Choosing N-representability conditions beyond P, Q and G: 6 electrons in 5 orbitals of the cation N[CH+]N with its N1–C–N3–H7 dihedral at 120°

The cation CH₅N₂⁺ (SMILES N[CH+]N, with its heavy atoms numbered from the left), turned about its C–N3 bond so that the dihedral N1–C–N3–H7 is 120° (from 180°). Bond lengths in Å: N1–C, C–N3 1.30. We keep 6 electrons in 5 localized RHF/6-31G* orbitals, and freeze the other 18. Filled in the mean field: 1 = σ(C–N3), 2 = π(N1–C), 3 = p(N3). Empty: 4 = π*(N1–C), 5 = σ*(C–N3).

H = Σ h_pq E_pq + ½ Σ (pq|rs)(E_pq E_rs − δ_qr E_ps), where E_pq = a_p†a_q + b_p†b_q, and a and b annihilate up and down electrons. Our bounds are for this finite model, defined by these rounded integrals, with h_pq = h_qp, (pq|rs) = (qp|rs) = (rs|pq) and all others zero. Repulsion integrals under 3 were replaced by their mean field. All energies are in millihartree.
h11 = −3836, h22 = −2457, h33 = −2889, h44 = −2439, h55 = −2464, h12 = −2, h13 = 28, h15 = 142, h23 = −67, h24 = 181, h34 = −50, h35 = 13, h45 = 6
(11|11) = 829, (11|22) = 327, (11|33) = 575, (11|44) = 483, (11|55) = 733, (22|22) = 561, (22|33) = 257, (22|44) = 449, (22|55) = 341, (33|33) = 613, (33|44) = 363, (33|55) = 547, (44|44) = 527, (44|55) = 496, (55|55) = 709
(12|12) = 5, (13|13) = 60, (14|14) = 23, (15|15) = 165, (23|23) = 5, (24|24) = 111, (25|25) = 7, (34|34) = 37, (35|35) = 29, (45|45) = 34
(11|15) = −44, (11|23) = 17, (11|24) = −91, (11|34) = 19, (11|35) = −4, (22|13) = −13, (22|15) = 52, (22|23) = −7, (22|24) = 88, (22|34) = −42, (33|15) = −112, (33|24) = −52, (33|34) = 74, (33|35) = −4, (44|15) = 70, (44|23) = 15, (44|24) = −43, (44|34) = −40, (55|15) = −30, (55|23) = 16, (55|24) = −90, (55|34) = 16, (55|35) = −4
(12|13) = 5, (12|14) = −10, (12|25) = 5, (12|35) = 3, (12|45) = −12, (13|14) = −3, (13|24) = −5, (13|25) = 7, (13|35) = −26, (13|45) = −24, (14|25) = −10, (14|35) = −13, (14|45) = 22, (15|23) = 12, (15|24) = −22, (15|34) = −57, (23|24) = −19, (23|34) = −7, (24|34) = 4, (25|45) = −14

How cheaply can we bound the energy E of the lowest singlet to within 0.2? The variational 2-RDM (two-electron reduced density matrix) lower bound, or bootstrap, is a semidefinite program. Its unknowns are the one- and two-body moments (expectation values), and it minimizes ⟨H⟩ under conditions that the true state meets. The moments that it finds, the minimizer, need not be those of any state. They can be taken real, and averaged over spin rotations. We start with the sum rules ⟨N⟩ = 6, ⟨E_pq N⟩ = 6⟨E_pq⟩ and ⟨S²⟩ = 0, and with ⟨O†O⟩ ≥ 0 for every O that removes two electrons (the P condition), adds two (Q) or moves one (G). At each step we try further conditions, going on to larger ones, up to a limit, if none gains much. We shortlist them by their results, and from that list keep the cheapest that meets the target, or else the cheapest that gains at least nine tenths as much as the best.

For orbital 1, say, α1 = a1†a1, β1 = b1†b1, α1′ = 1 − α1, n1 = E11, m1 = 2 − n1, S1 is its spin, and s1 projects on single occupation. A configuration lists the number of electrons in each orbital. The upper bound comes from a truncated configuration-interaction (CI) trial state, here CI in the configurations 22200, 20220, 02202, 12111, 21210, 22020, 22110, 11211, 22002, 02220, 00222 and 12021, at −11896.801. Its main configurations, with their weights rounded down, are 22200 97.4%, 20220 1.4%, 02202 0.35%, 12111 0.30%, 21210 0.14%, 22020 0.12%. We build several such states with the help of full CI, which is affordable here, and pick one with a small error. Full CI also guides the search, by showing how much is left to gain. Numbers are computed in floating point unless they are called proved. Proved bounds are rounded outwards. Unproved energies and gains can be off by 1 in their last digit, as we round them so that they add up. Working uses the printed numbers, an expectation value given without working uses the unrounded moments, and a 0 may be a small number rounded.

Step 1. P, Q and G give −11897.871, which leaves a gap of 1.070. We show a few of the moments, rounded, in units of 10⁻⁵. We mostly pick ones that differ a lot from the trial state's, or that a test below depends on.
moment | meaning | trial state | minimizer
m1m2 | holes in σ(C–N3) times holes in π(N1–C) | 60 | 354
m1n5 | holes in σ(C–N3) times electrons in σ*(C–N3) | 1792 | 1994
m2n5 | holes in π(N1–C) times electrons in σ*(C–N3) | 60 | 373
n4n5 | electrons in π*(N1–C) times electrons in σ*(C–N3) | 380 | 842
E51² | a pair from σ(C–N3) to σ*(C–N3) | −11937 | −12280
E54² | a pair from π*(N1–C) to σ*(C–N3) | 222 | 345
E41E52 | electrons from σ(C–N3) to π*(N1–C) and from π(N1–C) to σ*(C–N3) | 1076 | 3254
Against the trial state, the minimizer changes the terms of H that move no electrons by +1.54. Among the others, it saves most on moving a pair from σ(C–N3) to σ*(C–N3) (−0.57), then two electrons from σ(C–N3) and π(N1–C) to π*(N1–C) and σ*(C–N3) (−0.49), then a pair from σ(C–N3) to π*(N1–C) (−0.48).
With K = n4 + n5 electrons excited, ⟨K(K − 1)⟩/⟨K⟩ would be 1 for double excitations alone. It is 0.96 in the trial state and 1.14 in the minimizer, whose excitations come in larger bunches.

Erdahl's T1 condition is ⟨O†O + OO†⟩ ≥ 0 for any sum O of products of three annihilators. The three-body terms cancel. T2 is like T1, but for products of a creator followed by two annihilators. The negative eigenvalues of the whole T1 matrix, over spin orbitals, add up to −1119 in those units, with most weight on products of the orbitals 155 (14%), 344 (11%), 125 (10%) and 244 (10%). Those of T2 add up to −8048, led by 4†15 (7%), 1†24 (5%), 2†15 (5%) and 5†24 (5%).

To find the numbered tests, we scan thousands of simple inequalities at the minimizer, and pick a few that it breaks, favouring short ones with a large estimated gain. For contrast, we sometimes add one that it meets.

(1) The spin of σ*(C–N3) can't pair fully with σ(C–N3) and π*(N1–C) at once. They have spin j ≤ 1, and its product with a spin ½ is at least −(j + 1)/2. So S5·(S1 + S4) ≥ −s5.
⟨s5 + S1·S5 + S4·S5⟩ = 335 + (−197) + (−128) = 10, so it holds. The trial state gives 20.1.

(2) This tests the amplitude for moving a pair from π(N1–C) to π*(N1–C) with the T1 operators u = a1a5b5, v = a1a4b4 and w = a1a2b2, writing (u,v) for ⟨u†v + vu†⟩.
(u,u) = ⟨α1α5β5 + α1′α5′β5′⟩ = ⟨α1′ − α1′α5 − α1′β5 + α5β5⟩ = 569 − 564 − 433 + 437 = 9
(v,v) = ⟨α1α4β4 + α1′α4′β4′⟩ = ⟨α1′ − α1′α4 − α1′β4 + α4β4⟩ = 569 − 171 − 200 + 1613 = 1811
(w,w) = ⟨α1α2β2 + α1′α2′β2′⟩ = ⟨1 − α1′ − α2′ − β2′ + α1′α2′ + α1′β2′ + α2′β2′⟩ = 100000 − 569 − 1576 − 1576 + 86 + 91 + 1464 = 97920
(u,v) = ⟨a5†b5†b4a4⟩ = 172
(u,w) = ⟨a5†b5†b2a2⟩ = 188
(v,w) = ⟨a4†b4†b2a2⟩ = −11961
For O = 18u − 8v − w, (O,O) = 324(9) + 64(1811) + 97920 − 288(172) − 36(188) + 16(−11961) = −30940, which is impossible. The trial state gives 9251. Mixing in 30940/40191 ≈ 77% of the trial state would repair it, so alone it can close at most that much of the gap.

(3) This tests the amplitude for moving two electrons from σ(C–N3) and π*(N1–C) to π(N1–C) and σ*(C–N3) with the T2 operators u = a2†a1a5, v = b1†b2a5 and w = b4†a5b5.
(u,u) = ⟨α1α2′α5 + α1′α2α5′⟩ = ⟨α1′ − α1′α2′ − α1′α5 + α2′α5⟩ = 569 − 86 − 564 + 88 = 7
(v,v) = ⟨β1′β2α5 + β1β2′α5′⟩ = ⟨β2′ − β1′β2′ + β1′α5 − β2′α5⟩ = 1576 − 86 + 433 − 98 = 1825
(w,w) = ⟨β4′α5β5 + β4α5′β5′⟩ = ⟨β4 − β4α5 − β4β5 + α5β5⟩ = 1925 − 253 − 168 + 437 = 1941
(u,v) = ⟨a2†b2†b1a1⟩ = 233
(u,w) = ⟨−a2†b5†b4a1⟩ = −274
(v,w) = ⟨−b1†b5†b4b2⟩ = −2
For O = 10u − v + w, (O,O) = 100(7) + 1825 + 1941 − 20(233) + 20(−274) − 2(−2) = −5670, which is impossible. The trial state gives 1847. So alone it can close at most 5670/7517 ≈ 75% of the gap.

Braces limit O to some orbitals. Three sets in braces give the orbitals for each of O's three factors. Doublet or quartet limits O to that spin. We can ask that a few orbitals have a positive reduced density matrix, with only the electron numbers and spins that the other orbitals can complete. Its higher moments are new unknowns, shared with any other condition on those orbitals.
A condition's cost is its number of Lagrange multipliers: one for an equation or inequality, and r(r + 1)/2 for each spin block with r rows, which makes 1000 for P, Q and G. Its least eigenvalue is that of its matrix at the current minimizer, in the moments' units, with a row for each distinct product of operators. Its gain is the rise in the bound when we add it and solve again. A density matrix has a row for each allowed state. Higher moments are chosen to make the least eigenvalue as large as possible, even where kept conditions share them.
To search for good orbitals for a type of condition, we estimate the gains of many choices, solve with up to three of the most promising, and list the best. Other candidates may just take the orbitals of a numbered test. In all we solve with 14 conditions, and list 9.
condition | cost | least eigenvalue | gain
(2) alone | 1 | – | 0.071
(3) alone | 1 | – | 0.139
(3) with any coefficients | 6 | −59 | 0.148
(2) with any coefficients | 6 | −80 | 0.076
doublet T2 on {2,3}†{1}{5} | 10 | −13 | 0.018
T2 on {2,3}†{1}{5} | 13 | −13 | 0.019
density matrix of {1,2} | 15 | 22 | 0.000
T1 on {1,3,5} | 37 | −47 | 0.123
T1 on {5}{1,2,3}{1,2,3} | 51 | −53 | 0.143
We keep (3) alone, and the gap falls to 0.931.

Step 2. The unit is now 10⁻⁴.
moment | meaning | trial state | minimizer
m1n5 | holes in σ(C–N3) times electrons in σ*(C–N3) | 179 | 195
m2n5 | holes in π(N1–C) times electrons in σ*(C–N3) | 6 | 40
n4n5 | electrons in π*(N1–C) times electrons in σ*(C–N3) | 38 | 85
E51² | a pair from σ(C–N3) to σ*(C–N3) | −1194 | −1222
E53² | a pair from p(N3) to σ*(C–N3) | −295 | −462
⟨K(K − 1)⟩/⟨K⟩ is 1.15, against 0.96 in the trial state.

The negative eigenvalues of T1 add up to −114, led by 344 (16%), 155 (11%), 244 (9%) and 125 (9%). Those of T2 add up to −828, led by 4†15 (6%), 2†34 (6%), 5†24 (4%) and 1†24 (4%).

(4) This tests the amplitude for moving two electrons from p(N3) and π*(N1–C) to σ(C–N3) and σ*(C–N3) with the T2 operators u = a4†a1a5, v = b5†b3a5 and w = b4†a1b5.
(u,u) = ⟨α1α4′α5 + α1′α4α5′⟩ = ⟨α5 + α1′α4 − α1′α5 − α4α5⟩ = 61 + 13 − 55 − 17 = 2
(v,v) = ⟨β3α5β5′ + β3′α5′β5⟩ = ⟨α5 − β3′α5 + β3′β5 − α5β5⟩ = 61 − 17 + 13 − 44 = 13
(w,w) = ⟨α1β4′β5 + α1′β4β5′⟩ = ⟨β5 + α1′β4 − α1′β5 − β4β5⟩ = 61 + 17 − 42 − 17 = 19
(u,v) = ⟨a1†b5†b3a4⟩ = 8
(u,w) = ⟨a4†b5†b4a5⟩ = 9
(v,w) = 0
For O = 6u − 3v − 2w, (O,O) = 36(2) + 9(13) + 4(19) − 36(8) − 24(9) + 12(0) = −239, which is impossible. The trial state gives 71. So alone it can close at most 239/310 ≈ 77% of the gap.

(5) X = α1′ + β4 − α5 takes integer values, so X(X − 1) ≥ 0.
⟨½X(X − 1)⟩ = ⟨α5 + α1′β4 − α1′α5 − β4α5⟩ = 61 + 17 − 55 − 26 = −3, which is impossible. The trial state gives 3.2. So alone it can close at most 3/6.2 ≈ 48% of the gap.

T2′ extends T2 by letting each of its two squares add its own single annihilators, on any of the same orbitals, to O.
We solve with 31 conditions, and list 12. From a long list like this one we also drop some at random, but never the best of all.
condition | cost | least eigenvalue | gain
(5) alone | 1 | – | 0.014
(4) alone | 1 | – | 0.083
(3) with any coefficients | 6 | −0.29 | 0.009
(5) for every choice of orbitals | 30 | – | 0.014
T1 on {1,3,5} | 37 | −3.8 | 0.086
T2 on {4,5}†{5}{1,3} | 46 | −6.3 | 0.085
T2′ on {1,2} | 81 | 8.3 | 0.000
T2 on {1,4}†{1}{2,3,5} | 99 | −7.4 | 0.124
doublet T2 on {1,3,4,5}†{5}{1,3} | 136 | −4.4 | 0.073
T1 on {1,3,4,5} | 220 | −4.5 | 0.143
quartet T2 on {1,2,3,5}†{1,4,5}{2,4,5} | 300 | −5.5 | 0.372
T2 on {1,2,3}†{1,3}{4,5} | 378 | −4.4 | 0.252
The last addition has cut the gain of (3) with any coefficients from 0.148 to 0.009. We keep quartet T2 on {1,2,3,5}†{1,4,5}{2,4,5}, and the gap falls to 0.559.

Step 3. The unit is now 10⁻⁵.
moment | meaning | trial state | minimizer
m1n5 | holes in σ(C–N3) times electrons in σ*(C–N3) | 1792 | 1878
m2m3 | holes in π(N1–C) times holes in p(N3) | 0 | 71
n4n5 | electrons in π*(N1–C) times electrons in σ*(C–N3) | 380 | 552
E53² | a pair from p(N3) to σ*(C–N3) | −2952 | −4234
E42m1 | an electron from π(N1–C) to π*(N1–C), times holes in σ(C–N3) | 0 | −92

The negative eigenvalues of T1 add up to −458, led by 345 (12%), 344 (12%), 155 (10%) and 115 (9%). Those of T2 add up to −3118, led by 1†34 (6%), 4†15 (6%), 2†35 (5%) and 1†35 (4%).

(6) This tests the amplitude for moving two electrons from p(N3) and π*(N1–C) to σ(C–N3) and σ*(C–N3) with the T2 operators u = b4†a1a5, v = b2†a1a5 and w = b5†a3a5.
(u,u) = ⟨α1β4′α5 + α1′β4α5′⟩ = ⟨α5 + α1′β4 − α1′α5 − β4α5⟩ = 592 + 145 − 541 − 175 = 21
(v,v) = ⟨α1β2′α5 + α1′β2α5′⟩ = ⟨α1′ − α1′β2′ − α1′α5 + β2′α5⟩ = 559 − 39 − 541 + 32 = 11
(w,w) = ⟨α3α5β5′ + α3′α5′β5⟩ = ⟨α5 − α3′α5 + α3′β5 − α5β5⟩ = 592 − 119 + 159 − 414 = 218
(u,v) = ⟨b4†b2α1′ − b4†b2α5⟩ = −29 − (−11) = −18
(u,w) = ⟨−a1†b5†b4a3⟩ = −89
(v,w) = ⟨−a1†b5†b2a3⟩ = 3
For O = 3u + 2v + w, (O,O) = 9(21) + 4(11) + 218 + 12(−18) + 6(−89) + 4(3) = −287, which is impossible. The trial state gives 114.

(7) This tests the amplitude for moving a pair from σ(C–N3) to p(N3) with the T1 operators u = a1b1a5 and v = a3b3a5.
(u,u) = ⟨α1β1α5 + α1′β1′α5′⟩ = ⟨α5 + α1′β1′ − α1′α5 − β1′α5⟩ = 592 + 376 − 541 − 398 = 29
(v,v) = ⟨α3β3α5 + α3′β3′α5′⟩ = ⟨α5 + α3′β3′ − α3′α5 − β3′α5⟩ = 592 + 190 − 119 − 159 = 504
(u,v) = ⟨a3†b3†b1a1⟩ = 162
For O = 3u − v, (O,O) = 9(29) + 504 − 6(162) = −207, which is impossible. The trial state gives 52.

We solve with 13 conditions, and list 6.
condition | cost | least eigenvalue | gain
density matrix of {1,3,5} | 91 | −2.9 | 0.114
T2 on {2,4,5}†{5}{1,3} | 99 | −22 | 0.042
T1 on {1,5}{3,5}{1,2,3} | 130 | −22 | 0.097
T1 on {1,3,4,5} | 220 | −23 | 0.111
doublet T2 on {1,2,3}†{1,3}{4,5} | 300 | −15 | 0.036
T2′ on {1,2,4}†{1}{1,3,5} | 346 | −22 | 0.040
We keep the density matrix of {1,3,5}, and the gap falls to 0.445.

Step 4.
moment | meaning | trial state | minimizer
m1n5 | holes in σ(C–N3) times electrons in σ*(C–N3) | 1792 | 1860
m2m3 | holes in π(N1–C) times holes in p(N3) | 0 | 118
m2n5 | holes in π(N1–C) times electrons in σ*(C–N3) | 60 | 175
n4n5 | electrons in π*(N1–C) times electrons in σ*(C–N3) | 380 | 549
E51E43 | electrons from σ(C–N3) to σ*(C–N3) and from p(N3) to π*(N1–C) | 10423 | 10738
Against the trial state, the minimizer changes the terms of H that move no electrons by +1.12. Among the others, it saves most on moving two electrons from σ(C–N3) and p(N3) to π*(N1–C) and σ*(C–N3) (−0.42), then a pair from π(N1–C) to π*(N1–C) (−0.20), then a pair from p(N3) to σ*(C–N3) (−0.18).

The negative eigenvalues of T1 add up to −388, led by 345 (18%), 245 (16%), 344 (11%) and 145 (8%). Those of T2 add up to −3106, led by 2†34 (7%), 3†24 (5%), 1†34 (5%) and 4†45 (5%).

(8) W = 3 S1·S5 − 5 S1·S4 vanishes unless σ(C–N3) has an unpaired electron. If only orbital 5 has one too, W ≥ −9/4, and if only 4 has, W ≥ −5/4. If both have, W is −½ in the quartet and −3 or 4 in the doublets. So W ≥ −3 s1.
⟨3 s1 + 3 S1·S5 − 5 S1·S4⟩ = 3(366) + 3(−223) − 5(79) = 34, so it holds. The trial state gives 62.

(9) This tests the amplitude for moving two electrons from p(N3) and π*(N1–C) to σ(C–N3) and σ*(C–N3) with the T2 operators u = b4†a1a5, v = b1†a1a2, w = b1†a1a3 and x = b5†a2a5.
(u,u) = ⟨α1β4′α5 + α1′β4α5′⟩ = ⟨α5 + α1′β4 − α1′α5 − β4α5⟩ = 592 + 147 − 539 − 173 = 27
(v,v) = ⟨α1β1′α2 + α1′β1α2′⟩ = ⟨β1′ − α1′β1′ + α1′α2′ − β1′α2′⟩ = 561 − 378 + 11 − 33 = 161
(w,w) = ⟨α1β1′α3 + α1′β1α3′⟩ = ⟨β1′ − α1′β1′ + α1′α3′ − β1′α3′⟩ = 561 − 378 + 61 − 126 = 118
(x,x) = ⟨α2α5β5′ + α2′α5′β5⟩ = ⟨α5 − α2′α5 + α2′β5 − α5β5⟩ = 592 − 43 + 44 − 416 = 177
(u,v) = ⟨−a5†b1†b4a2⟩ = −7
(u,w) = ⟨−a5†b1†b4a3⟩ = −58
(u,x) = ⟨−a1†b5†b4a2⟩ = −15
(v,w) = ⟨−a3†a2α1′ + a3†a2β1′⟩ = −5 + (−44) = −49
(v,x) = ⟨a1†b5†b1a5⟩ = 149
(w,x) = 0
For O = 5u + 3v + 3w − 2x, (O,O) = 25(27) + 9(161) + 9(118) + 4(177) + 30(−7) + 30(−58) − 20(−15) + 18(−49) − 12(149) − 12(0) = −426, which is impossible. The trial state gives 134. So alone it can close at most 426/560 ≈ 76% of the gap.

We solve with 21 conditions, and list 12.
condition | cost | least eigenvalue | gain
(9) alone | 1 | – | 0.014
(9) with any coefficients | 10 | −9.8 | 0.015
(8) for every choice of orbitals | 60 | – | 0.000
density matrix of {2,3,4} | 91 | −3.2 | 0.055
doublet T2 on {1,3}†{4}{1,2,3,4} | 105 | −22 | 0.012
T1 on {1,3,4,5} | 220 | −9.1 | 0.010
T1 on {2,3,4,5} | 220 | −32 | 0.036
T1 on {1,4}{2,3,4}{3,4,5} | 345 | −35 | 0.044
T2 on {2,3,4}†{2,4}{2,3,4} | 345 | −18 | 0.026
density matrix of {1,3,4,5} | 475 | −3.9 | 0.196
quartet T2 on {1,3,4,5}†{1,3,4,5}{2,3,4,5} | 820 | −43 | 0.186
all of T1 | 875 | −46 | 0.201
We keep the density matrix of {1,3,4,5}, and the gap falls to 0.249.

Step 5.
moment | meaning | trial state | minimizer
m2 | holes in π(N1–C) | 3019 | 3067
m3 | holes in p(N3) | 712 | 745
n4 | electrons in π*(N1–C) | 3706 | 3780
E42² | a pair from π(N1–C) to π*(N1–C) | −23557 | −23672
E51E43 | electrons from σ(C–N3) to σ*(C–N3) and from p(N3) to π*(N1–C) | 10423 | 10716

The negative eigenvalues of T1 add up to −81, led by 245 (15%), 344 (12%), 145 (11%) and 155 (11%). Those of T2 add up to −514, led by 2†25 (6%), 4†45 (5%), 2†34 (5%) and 1†24 (4%).

We solve with 8 conditions, and list 4.
condition | cost | least eigenvalue | gain
density matrix of {1,2,3} | 91 | 0.07 | 0.006
doublet T2 on {2,3,4}†{1,5}{2,3,4} | 666 | −7.3 | 0.015
T2 on {2,4}†{1,3,5}{2,3,4} | 731 | −4.2 | 0.009
all of T1 | 875 | −13 | 0.047
We keep all of T1, and the gap falls to 0.202.

Step 6.
moment | meaning | trial state | minimizer
m2 | holes in π(N1–C) | 3019 | 3067
n4 | electrons in π*(N1–C) | 3706 | 3776
S2·S4 | spin correlation of π(N1–C) and π*(N1–C) | −118 | −130
E42² | a pair from π(N1–C) to π*(N1–C) | −23557 | −23668
E51E43 | electrons from σ(C–N3) to σ*(C–N3) and from p(N3) to π*(N1–C) | 10423 | 10663

The negative eigenvalues of T2 add up to −121, led by 5†15 (7%), 1†15 (6%), 2†25 (5%) and 3†24 (5%).

We solve with 10 conditions, and list 5.
condition | cost | least eigenvalue | gain
density matrix of {1,2,3} | 91 | 0.08 | 0.001
density matrix of {1,2,3,4} | 475 | −0.21 | 0.024
doublet T2 on {2,3,4}†{1,5}{2,3,4} | 666 | −1.0 | 0.001
quartet T2 on {1,3,4,5}†{1,3,4,5}{2,3,4,5} | 820 | −1.6 | 0.012
T2 on {1,2,3,4,5}†{2,5}{1,3,4} | 2295 | −1.3 | 0.004
We keep the density matrix of {1,2,3,4}, and the gap falls to 0.178.

These six additions cost 2217, and meet the target. Leaving out each addition in turn would lose 0.000, 0.001, 0.000, 0.043, 0.035 and 0.024. So quartet T2 on {1,2,3,5}†{1,4,5}{2,4,5}, the costliest that the target can spare, could now be dropped, which would save 300 and leave a gap of 0.179. For comparison, P, Q and G would leave 0.266 with all of T1 at a cost of 875, or 0.135 with all of T2′ at a cost of 10455.

For the conditions that we kept, the Lagrange multipliers write H as a constant plus terms with nonnegative expectation values (a sum-of-squares certificate, too long to print). Rounding them and the trial state, checking in exact arithmetic and rounding the result outwards proves −11896.979 ≤ E ≤ −11896.801.
Evaluating the certificate in the trial state shows where the remaining gap is, rounded so as to add up: 0.016 in Q, 0.055 in G, 0.003 in quartet T2 on {1,2,3,5}†{1,4,5}{2,4,5}, 0.008 in the density matrix of {1,3,5}, 0.043 in the density matrix of {1,3,4,5}, 0.023 in all of T1 and 0.030 in the density matrix of {1,2,3,4}. The other conditions have under 0.001 each. Full CI gives −11896.927, so 0.126 of the gap is the trial state's own error.